Is there a gap in a chain of 3 species with biased exchange?

Each site of an infinite chain has the states |0⟩, |1⟩, |2⟩, and H = Σhᵢ, where hᵢ acts on 2 consecutive sites as P₁ + P₂ + P₃ + P₄, with orthogonal projectors on
P₁: |01⟩ − 4|10⟩
P₂: |02⟩ − 3|20⟩
P₃: |12⟩ − 2|21⟩
P₄: |11⟩
Bound Δ, the infimum of the positive spectrum over all finite defects and domain walls between zero-energy states.

All bounds are rounded outwards (lower ones down, upper ones up). The percentage after “at least” comes from the printed bounds, and is rounded down.

The moves conserve the counts N(1) and N(2). Up to period 3, the repeating patterns on which no term acts are 0 and 2.

Upper bounds. H maps a finite defect in such patterns only to other shapes and positions of it, and any positive level among these is at least Δ (z is the Bloch phase per step, tried at ±1). A search of hundreds of defects for low levels gave these examples:
- …000 1 000… only hops, in steps of 1. On it 17H = 17 − 4z − 4z⁻¹. At z = 1 this is 9/17.
- …000 2 000… only hops, in steps of 1. On it 10H = 10 − 3z − 3z⁻¹. At z = 1 this is 2/5.
- …222 1 222… only hops, in steps of 1. On it 5H = 5 − 2z − 2z⁻¹. At z = 1 this is 1/5.

On 3 sites, h₁+h₂ splits the strings on which it acts into connected classes:
001 010 100: [[1,−4,0], [−4,17,−4], [0,−4,16]]/17, eigenvalues 0, 13/17, 21/17
002 020 200 (and 1 more with this spectrum): [[1,−3,0], [−3,10,−3], [0,−3,9]]/10, eigenvalues 0, 7/10, 13/10
011 101 110: [[18,−4,0], [−4,17,−4], [0,−4,33]]/17, eigenvalues 13/17, 21/17, 2
012 021 102 120 201 210: [[44,−68,−40,0,0,0], [−68,153,0,0,−51,0], [−40,0,177,−51,0,0], [0,0,−51,187,0,−68], [0,−51,0,0,163,−40], [0,0,0,−68,−40,296]]/170, characteristic polynomial x(x − 2)(850x² − 1700x + 777)², eigenvalues 0, 0.707 (×2), 1.29 (×2), 2
111: 2
112 121 211: [[6,−2,0], [−2,5,−2], [0,−2,9]]/5, eigenvalues 3/5, 7/5, 2
122 212 221: [[1,−2,0], [−2,5,−2], [0,−2,4]]/5, eigenvalues 0, 3/5, 7/5

Lower bounds. Let εₘ be the least nonzero level of m consecutive terms with open ends. Terms more than 1 apart commute, so their products are ≥ 0, and ‖h‖ ≤ 1. Squaring the block and adding its translates, as Knabe did, then gives Δ ≥ (mεₘ − 1)/(m − 1). A semidefinite program also finds a γ for which H² − γH splits into positive m-term pieces and positive distant products, so Δ ≥ γ.
m | largest matrix | εₘ ≥ | in the class of | Knabe | unknowns in the program | γ | seconds
2 | 6 | 3/5 | 112 | 1/5 | 4 | 0.200000 | 0.03
3 | 12 | 0.4343 | 1122 | 0.151 | – | not run | <0.01
4 | 30 | 0.3527 | 11222 | 0.136 | – | not run | 0.02
5 | 90 | 0.3071 | 112222 | 0.133 | – | not run | 0.04
6 | 210 | 0.2792 | 1122222 | 0.135 | – | not run | 0.2

A short certificate, checked exactly, is M = {h₁,h₂} + ΣᵢΣ_P aᵢ(P) Pᵢ ≥ 0, where h = ΣP:
projector | a₁, a₂ | 1 − Σa
P₁, P₂, P₄ | 1/2, 3/10 | 1/5
P₃ | 2/5, 2/5 | 1/5
The anticommutators have total weight 1 at distance 1, as in H², and farther terms commute and have products ≥ 0. So the translates of M add up to at most H² − (1/5)H, and Δ ≥ 1/5. On each class of connected states on which a term acts, M is
001 010 100: [[51,−244,160], [−244,1221,−980], [160,−980,1360]]/2890, eigenvalues 0, 0.112, 0.799
002 020 200 (and 1 more with this spectrum): [[3,−12,9], [−12,50,−42], [9,−42,45]]/100, characteristic polynomial x(5000x² − 4900x + 273), eigenvalues 0, 0.0593, 0.921
011 101 110: [[1292,−1060,160], [−1060,1731,−1524], [160,−1524,7701]]/2890, eigenvalues 0.112, 0.799, 14/5
012 021 102 120 201 210: [[226,−380,−320,120,204,0], [−380,901,160,0,−693,120], [−320,160,1171,−735,0,204], [120,0,−735,1207,160,−1524], [204,−693,0,160,975,−800], [0,120,204,−1524,−800,3584]]/1700, eigenvalues 0, 0.0645, 0.106, 0.907, 0.958, …
111: 14/5
112 121 211: [[49,−32,8], [−32,36,−44], [8,−44,111]]/50, characteristic polynomial 100x³ − 392x² + 327x − 6, eigenvalues 0.0188, 1.17, 2.73
122 212 221: [[2,−6,4], [−6,18,−12], [4,−12,8]]/25, eigenvalues 0 (×2), 28/25

The certificate meets the last defect's level, so Δ = 1/5 exactly. The level ε₆ exceeds Δ by at least 39%.